The third gap of the optical superlattice 0.8 cos 2x − 0.6 cos 4x

An atom on the infinite line has H = −d²/dx² + V with V = 0.8 cos 2x − 0.6 cos 4x, of period π, in recoil units. Bound the gap between bands 3 and 4.

Bounds are rounded outwards (lower ones down, upper ones up). Percentages, and bounds on the gap for this V, come from the printed numbers.

V is even, so by Floquet theory gap n lies between the levels aₙ and bₙ that grow out of cos nx and sin nx. Here they are a₃ and b₃, of antiperiod π. Adding the amplitudes gives V ≥ v = −1.4.

a₃ is the second level among cos x, cos 3x, cos 5x, …, where
V cos x = 0.4 cos x + 0.1 cos 3x − 0.3 cos 5x
V cos 3x = 0.1 cos x + 0.4 cos 5x − 0.3 cos 7x
V cos 5x = −0.3 cos x + 0.4 cos 3x + 0.4 cos 7x − 0.3 cos 9x
Twice the mean of f(H − E)g, for f and g up to cos 5x, is the matrix

  [1.4 − E, 0.1, −0.3]
  [0.1, 9 − E, 0.4]
  [−0.3, 0.4, 25 − E]

At E = 8.9916 its pivots in Gaussian elimination (exact in sign) are −7.59, 0.00972 and −0.122. As two are negative, min–max gives a₃ < 8.9916. On the omitted waves H − E ≥ q² + v − E, where q ≥ 7 is the wave number. So the Schur complement is at least the matrix minus Σ uuᵀ/(q² + v − E), with u each wave's column of couplings. For the lower bound take E = 8.989:

omitted | u | denominator
cos 7x | (0, −0.3, 0.4) | 49 − 1.4 − 8.989 = 38.611
cos 9x | (0, 0, −0.3) | 81 − 1.4 − 8.989 = 70.611

The entries that change are
(2, 2): 0.011 − 0.09/38.611 ≈ 0.0086691
(2, 3): 0.4 + 0.12/38.611 ≈ 0.4031079
(3, 3): 16.011 − 0.16/38.611 − 0.09/70.611 ≈ 16.0055815

The pivots become −7.59, 0.00999 and 0.0639. As only one is negative, a₃ ≥ 8.989.

b₃ is the second level among sin x, sin 3x, sin 5x, …, where
V sin x = −0.4 sin x + 0.7 sin 3x − 0.3 sin 5x
V sin 3x = 0.7 sin x + 0.4 sin 5x − 0.3 sin 7x
V sin 5x = −0.3 sin x + 0.4 sin 3x + 0.4 sin 7x − 0.3 sin 9x
Up to sin 5x the matrix is

  [0.6 − E, 0.7, −0.3]
  [0.7, 9 − E, 0.4]
  [−0.3, 0.4, 25 − E]

At E = 9.0492 its pivots are −8.45, 0.00879 and −0.0426. As two are negative, b₃ < 9.0492. For the lower bound take E = 9.0467:

omitted | u | denominator
sin 7x | (0, −0.3, 0.4) | 49 − 1.4 − 9.0467 = 38.5533
sin 9x | (0, 0, −0.3) | 81 − 1.4 − 9.0467 = 70.5533

The entries that change are
(2, 2): −0.0467 − 0.09/38.5533 ≈ −0.04903443
(2, 3): 0.4 + 0.12/38.5533 ≈ 0.40311257
(3, 3): 15.9533 − 0.16/38.5533 − 0.09/70.5533 ≈ 15.94787427

The pivots become −8.45, 0.00898 and 0.0196. As only one is negative, b₃ ≥ 9.0467.

So 0.0551 ≤ b₃ − a₃ ≤ 0.0602. With other numbers of waves in each sector:

waves | a₃ | b₃ | uncertainty/gap | time
2 | [8.988, 9.002] | [9.046, 9.058] | 45% | 2 ms
3 | [8.9890, 8.9916] | [9.0467, 9.0492] | 8.8% | 2 ms
4 | [8.9891259, 8.9891276] | [9.0467965, 9.0467981] | 0.0057% | 2 ms
5 | [8.98912595, 8.98912601] | [9.04679658, 9.04679664] | 0.00021% | 2 ms

The gap therefore lies in [0.05767057, 0.05767069].

Perturbatively, a₃ − b₃ is about twice the amplitude for scattering from wave number −3 to 3. Keeping only forward steps:
−3 → −1 → 1 → 3: 0.4×0.4×0.4/(8×8) ≈ 0.00100
−3 → −1 → 3: 0.4×(−0.3)/8 ≈ −0.0150
−3 → 1 → 3: (−0.3)×0.4/8 ≈ −0.0150
Twice their sum is about −0.0580, which is 1.01 times the true value.

Changing one amplitude:

amplitude of cos 4x | a₃ − b₃
0.6 | [0.0615, 0.0616]
0 | [0.00199, 0.00200]
−0.3 | [−0.0279, −0.0278]
−0.6 | [−0.0577, −0.0576]
−1.2 | [−0.117, −0.116]
−1.8 | [−0.174, −0.173]

The change of sign proves that gap 3 closes for some amplitude between −0.3 and 0.